Gap between bands −2 and −1 of a Dirac cone in a hexagonal superlattice with plane group p6

In the infinite plane, H = σ·p + U + mσz with p = −i∇ and

U = −0.1 C₂
m = 0.1 − 0.3 C₁
C₁ = cos x + cos y + cos(x − y)
C₂ = cos(3x − 2y) + cos(2x + y) + cos(x − 3y)

The coordinates are the phases of the reciprocal basis vectors b₁ and b₂, the second anticlockwise of the first, and energies are in units of ħ|b₁| times the cone's velocity. Reciprocal vectors G = (h, j) have integer entries, and |G|² = h² + hj + j². Number the bands in order as …, −1, 1, …, continuing from the bare cones. Bound Δ = min E₋₁(k) − max E₋₂(k).

Bounds, including those on ‖W‖ and |k| below, are rounded outwards (lower ones down, upper ones up). Percentages and bounds on Δ come from the printed numbers.

Subdivision and term-by-term estimates bound the two entries of W = U + mσz: −1.1 ≤ 0.1 − 0.3 C₁ − 0.1 C₂ ≤ 0.71 and −0.62 ≤ −0.1 + 0.3 C₁ − 0.1 C₂ ≤ 0.63. So ‖W‖ ≤ 1.1.

H has no lowest level, so a truncated matrix A gives no bound by itself. In the window |E| < 1.1, and for |k| ≤ 0.578, an omitted wave keeps a margin d = |G| − 0.578 − 1.1 − 1.1. If every d is positive, the omitted block of H − E has an inverse between ±1/d, even while W is being switched on. So by the Schur complement, with N states kept, bands −2 and −1 lie between levels N/2 − 1 and N/2 of A − R and the same levels of A + R, where R = Σ W|p⟩⟨p|W/d over the omitted states. A bound counts only if it falls inside the window. Where a coarse search puts the edges:

states | least d | E₋₂ at K′, in A | certified | E₋₁ at K′, in A | certified
14 | (√3 − 0.578) − 2.2 ≈ −1.05 | −0.6085 | no bound | −0.3755 | no bound
38 | (√7 − 0.578) − 2.2 ≈ −0.13 | −0.6089 | no bound | −0.3989 | no bound
86 | (√13 − 0.578) − 2.2 ≈ 0.83 | −0.6087 | [−0.6109, −0.6065] | −0.3973 | [−0.3992, −0.3955]
170 | (√25 − 0.578) − 2.2 ≈ 2.22 | −0.60810 | [−0.60811, −0.60810] | −0.39693 | [−0.39694, −0.39692]

In A, E₋₂ is too low with 14, 38 or 86 states, and E₋₁ is too low with 38 or 86 states and too high with 14 states. The lattice's symmetries, with the spin turned to match, leave 1/6 of the zone, a triangle with corners Γ = (0, 0), K′ = (2/3, −1/3) and K = (1/3, 1/3).

k | bare cones | E₋₂ | E₋₁
Γ | −1.00, 0 | [−0.876, −0.875] | [−0.094, −0.093]
(1/2, 0) | −0.50, −0.50 | [−0.619, −0.618] | [−0.364, −0.363]
K′ | −0.58, −0.58 | [−0.609, −0.608] | [−0.397, −0.396]

A is affine in k. On a triangle, the top Ritz value of A + R in the centre's states up to band −2 is convex, and so greatest at a corner. Six triangles give E₋₂ ≤ −0.562:

corners | top Ritz value there
Γ, (1/3, −1/6), (1/6, 1/6) | −0.867, −0.708, −0.708
(1/6, 1/6), (1/3, −1/6), (1/3, 1/12) | −0.711, −0.705, −0.650
(1/6, 1/6), (1/3, 1/12), K | −0.701, −0.651, −0.562
(1/3, −1/6), (1/2, 0), (1/3, 1/12) | −0.698, −0.585, −0.652
(1/3, −1/6), K′, (1/2, 0) | −0.684, −0.570, −0.587
(1/3, 1/12), (1/2, 0), K | −0.639, −0.603, −0.574

For E₋₁, add to A − R a large multiple of the projector on the centre's states up to band −2. By its rank, the least eigenvalue is still at most the level that bounds E₋₁. That is concave, and so least at a corner. Six triangles give E₋₁ ≥ −0.448:

corners | least eigenvalue there
Γ, (1/3, −1/6), (1/6, 1/6) | −0.098, −0.271, −0.271
(1/6, 1/6), (1/3, −1/6), (1/3, 1/12) | −0.269, −0.271, −0.334
(1/6, 1/6), (1/3, 1/12), K | −0.282, −0.331, −0.448
(1/3, −1/6), (1/2, 0), (1/3, 1/12) | −0.281, −0.398, −0.329
(1/3, −1/6), K′, (1/2, 0) | −0.300, −0.437, −0.389
(1/3, 1/12), (1/2, 0), K | −0.345, −0.375, −0.430

Conversely, E₋₂ ≥ −0.608109 at K′ and E₋₁ ≤ −0.396922 there too, so Δ ≤ 0.211187. The slack is the distance to that, as a share of its size. Now bisect the worst cell repeatedly, each half keeping its parent's bound if that is better.

triangles | max E₋₂ ≤ | min E₋₁ ≥ | Δ ≥ | slack | time
6 + 6 | −0.562 | −0.448 | 0.114 | 46% | 0.7 s
24 + 24 | −0.6043 | −0.3989 | 0.2054 | 2.7% | 2.9 s
100 + 100 | −0.608101 | −0.396932 | 0.211169 | 0.0085% | 11 s

So 0.211169 ≤ Δ ≤ 0.211187. Discarding the cells whose bounds rule them out puts the maximum within 0.0091 of K′ and the minimum within 0.019 of K′, up to symmetry.